Choosing moments to bound the energy of a 12-site piece of the triangular lattice in the Hubbard model

The sites, with one orbital each, lie on a triangular grid:

 1   2   3   4   5   6
   7   8       9  10
    11          12

The 19 nearest-neighbour bonds are 1–2–3–4–5–6, 7–8, 9–10, 1–7, 2–7, 2–8, 3–8, 4–9, 5–9, 5–10, 6–10, 7–11, 8–11, 9–12 and 10–12. The Hamiltonian is H = −t Σ hᵢⱼ + U Σ nᵢ↑nᵢ↓, where hᵢⱼ = Σσ (c†ᵢσ cⱼσ + h.c.) hops along a bond. Here t = 1 and U = 2, so energies are in units of t.

E₀ is the lowest energy of this finite lattice model with eight electrons. Which of 11 families of constraints raise a lower bound on it most cheaply?

Bounds are rounded outwards (lower ones down, upper ones up), and in the table of candidates, shares between 1.5% and 2% are rounded down. Unless stated otherwise, gaps and percentages come from the printed numbers.

The one-electron levels are −3.361, −3.164, −1.167, −0.618 (twice), −0.227, 1, 1.391, 1.529, 1.618 (twice) and 2, so eight free electrons leave an open shell, with two in the two orbitals at −0.618, at a total of −16.62. With the interaction, the best determinant found, which breaks spin symmetry with |n↑ − n↓| up to 0.48, gives E₀ ≤ −14.313, and a Lanczos vector of spin 0 over 245,025 determinants gives E₀ ≤ −14.663. Their difference, 0.350, serves as the correlation energy.

A ground state makes the matrix ⟨A†B⟩ positive semidefinite for A, B in any list of operators, and has ⟨A†(Σnᵢ − 8)⟩ = 0, so the least ⟨H⟩ under these conditions is a lower bound. The first list has 1, cᵢσ, nᵢ, nᵢ↑nᵢ↓, cᵢ↑cᵢ↓, the spins Sᵢ and their adjoints. Averaging over spin rotations and the eight permutations of the sites that preserve H leaves 135 unknown moments, and the bound is −16.623, which up to rounding is no better than dropping the interaction. No state has the optimal moments found. They make site 3 empty, single and double with probabilities p₀ = 0.183, p₁ = 0.817 and p₂ = 0.000, for which Cauchy–Schwarz limits √(⟨h₂₃⟩² + ⟨h₃₄⟩² + ⟨h₃₈⟩²) to √(8p₁)(√p₀ + √p₂) = 1.09, yet they have √(0.729² + 1.412² + 0.729²) = 1.75.

At site 3 the equations of motion are
  [c₃↑, H] = −c₂↑ − c₄↑ − c₈↑ + 2n₃↓c₃↑,
  [n₃↓c₃↑, H] = 2n₃↓c₃↑ − (n₃↓c₂↑ − S⁻₃c₂↓ + c†₂↓c₃↑c₃↓) − (n₃↓c₄↑ − S⁻₃c₄↓ + c†₄↓c₃↑c₃↓) − (n₃↓c₈↑ − S⁻₃c₈↓ + c†₈↓c₃↑c₃↓).
They suggest some of these 11 candidates, each taken together with adjoints, spin-rotated images and i ↔ j:
- Hubbard operators: nᵢ↓cᵢ↑ on the 12 sites
- bond hops: c†ᵢσ cⱼσ′ on the 19 bonds
- spin-dressed electrons: Sᶻᵢcⱼ↑ + S⁻ᵢcⱼ↓ on the 19 bonds
- charge-dressed electrons: nᵢcⱼ↑ on the 19 bonds
- pair-dressed holes: c†ⱼ↓cᵢ↑cᵢ↓ on the 19 bonds
- exchange operators: Sᵢ·Sⱼ on the 19 bonds
- assisted hops: Σσ (nᵢ,−σ − ½)c†ᵢσ cⱼσ on the 19 bonds
- distant charge dressings: nᵢcₖ↑ on the 16 pairs i, k two bonds apart
- distant pair dressings: c†ₖ↓cᵢ↑cᵢ↓ on the 16 pairs i, k two bonds apart
- two-site density matrices: ρ ⪰ 0 on the 19 bonds
- three-site density matrices: ρ ⪰ 0 on the 30 connected triples

Each round tries every candidate left. The table gives the share of the remaining gap that it closes, and in brackets the moments that it adds. Of those that close at least 2% and a third of the round's largest share, the best per added moment is kept. A row ends when its family is kept. We stop after six rounds. Figures for sets whose bounds aren't printed use unrounded values.

candidate | round 1 | round 2 | round 3 | round 4 | round 5 | round 6
Hubbard operators | 63% (51)
bond hops | 50% (254) | 22% (244) | 11% (213) | 7% (165) | 6% (165) | 8% (157)
spin-dressed electrons | 0% (223) | 67% (273)
charge-dressed electrons | 2% (217) | 29% (267) | 25% (429) | 18% (340) | 23% (504) | 28% (633)
pair-dressed holes | 35% (207) | 18% (275) | 15% (435) | 31% (340)
exchange operators | 0% (117) | 0% (117) | <0.1% (110) | 0% (75) | <0.1% (75) | <0.1% (75)
assisted hops | 20% (466) | 5% (445) | 2% (433) | 4% (268) | 1.6% (268) | 2% (268)
distant charge dressings | 0% (178) | 25% (229) | 11% (424) | 13% (380) | 13% (548) | 20% (623)
distant pair dressings | 0.1% (167) | 29% (226) | 10% (398) | 29% (365) | 28% (517)
two-site density matrices | 15% (16) | 5% (0) | 3% (0) | 0% (0) | 0% (0) | 0% (0)
three-site density matrices | 52% (564) | 49% (534) | 27% (439)

round | added | moments | largest block | seconds for the kept set | E₀ ≥ | gap/correlation energy
1 | Hubbard operators | 186 | 8 | 0.07 | −15.384 | 206%
2 | spin-dressed electrons | 459 | 18 | 0.2 | −14.901 | 68%
3 | three-site density matrices | 898 | 18 | 0.7 | −14.836 | 49%
4 | pair-dressed holes | 1238 | 28 | 1.3 | −14.783 | 34%
5 | distant pair dressings | 1755 | 37 | 3.9 | −14.750 | 25%
6 | charge-dressed electrons | 2388 | 47 | 10 | −14.726 | 18%

The spin-dressed electrons work together with the Hubbard operators: they raise the bound by under 0.001 in round 1, but by 0.483 in round 2. Once the Hubbard operators are in, the gain from bond hops falls from 0.985 to 0.156. Leaving one family out of the final set multiplies its gap by 1.78 (Hubbard operators), 2.4 (spin-dressed electrons), 1.35 (three-site density matrices), 1.58 (pair-dressed holes), 1.49 (distant pair dressings) and 1.38 (charge-dressed electrons).

Here are some uncertified moments of the optima found, beside the symmetry-averaged trial state's. Spin correlations are left out where the energy needn't fix them yet.

moment | round 1 | round 2 | round 6 | trial state
⟨n₁⟩ | 0.669 | 0.678 | 0.685 | 0.675
⟨n₂⟩ | 0.635 | 0.618 | 0.612 | 0.610
⟨n₃⟩ | 0.745 | 0.767 | 0.765 | 0.782
⟨n₇⟩ | 0.648 | 0.642 | 0.640 | 0.648
⟨n₁↑n₁↓⟩ | 0.013 | 0.033 | 0.038 | 0.041
⟨n₂↑n₂↓⟩ | 0.041 | 0.059 | 0.065 | 0.066
⟨n₃↑n₃↓⟩ | 0.050 | 0.085 | 0.089 | 0.100
⟨n₇↑n₇↓⟩ | 0.056 | 0.069 | 0.073 | 0.077
⟨h₁₂⟩ | 0.970 | 0.936 | 0.936 | 0.934
⟨h₁₇⟩ | 0.869 | 0.854 | 0.836 | 0.845
⟨h₂₃⟩ | 0.755 | 0.753 | 0.741 | 0.735
⟨h₂₇⟩ | 0.830 | 0.848 | 0.864 | 0.863
⟨h₂₈⟩ | 0.708 | 0.735 | 0.735 | 0.735
⟨S₁·S₂⟩ | – | −0.072 | −0.085 | −0.081
⟨S₁·S₇⟩ | – | −0.090 | −0.078 | −0.082
⟨S₂·S₃⟩ | – | −0.067 | −0.060 | −0.056
⟨S₂·S₇⟩ | – | −0.085 | −0.085 | −0.084

The mean occupations per one-electron orbital, each rounded on its own, are:

level | round 1 | round 2 | round 6 | trial state
−3.361 | 1.986 | 1.979 | 1.979 | 1.978
−3.164 | 1.984 | 1.976 | 1.975 | 1.977
−1.167 | 1.687 | 1.863 | 1.840 | 1.893
−0.618 | 1.029 | 1.001 | 1.019 | 0.994
−0.227 | 0.267 | 0.115 | 0.082 | 0.082
1.000 | 0.010 | 0.020 | 0.019 | 0.013
1.391 | 0.0004 | 0.012 | 0.015 | 0.018
1.529 | 0.007 | 0.009 | 0.011 | 0.011
1.618 | 0.000 | 0.007 | 0.012 | 0.011
2.000 | 0.00007 | 0.012 | 0.016 | 0.017

With the multipliers checked in interval arithmetic, the families kept give −14.726 ≤ E₀ ≤ −14.663. For other values of U, here is the bracket with the first list and Hubbard operators, and the share of it that one more family closes.

U | −8 | −2 | 1 | 4 | 8 | 16
E₀ ≤ | −37.404 | −20.231 | −15.540 | −13.376 | −11.913 | −10.695
E₀ ≥ | −38.697 | −20.931 | −15.888 | −14.717 | −13.963 | −13.306
bond hops | 0% | 8% | 24% | 19% | 17% | 17%
spin-dressed electrons | 6% | 20% | 66% | 67% | 66% | 65%
charge-dressed electrons | 23% | 21% | 32% | 29% | 32% | 36%
pair-dressed holes | 12% | 12% | 21% | 15% | 12% | 8%
exchange operators | 0% | 0% | 0% | 0% | 0% | 0%
assisted hops | 0% | 0% | 4% | 10% | 20% | 32%
distant charge dressings | 8% | 24% | 29% | 20% | 16% | 13%
distant pair dressings | 8% | 21% | 40% | 21% | 15% | 8%
two-site density matrices | 0% | 0% | 5% | 7% | 9% | 12%
three-site density matrices | 22% | 19% | 55% | 49% | 53% | 58%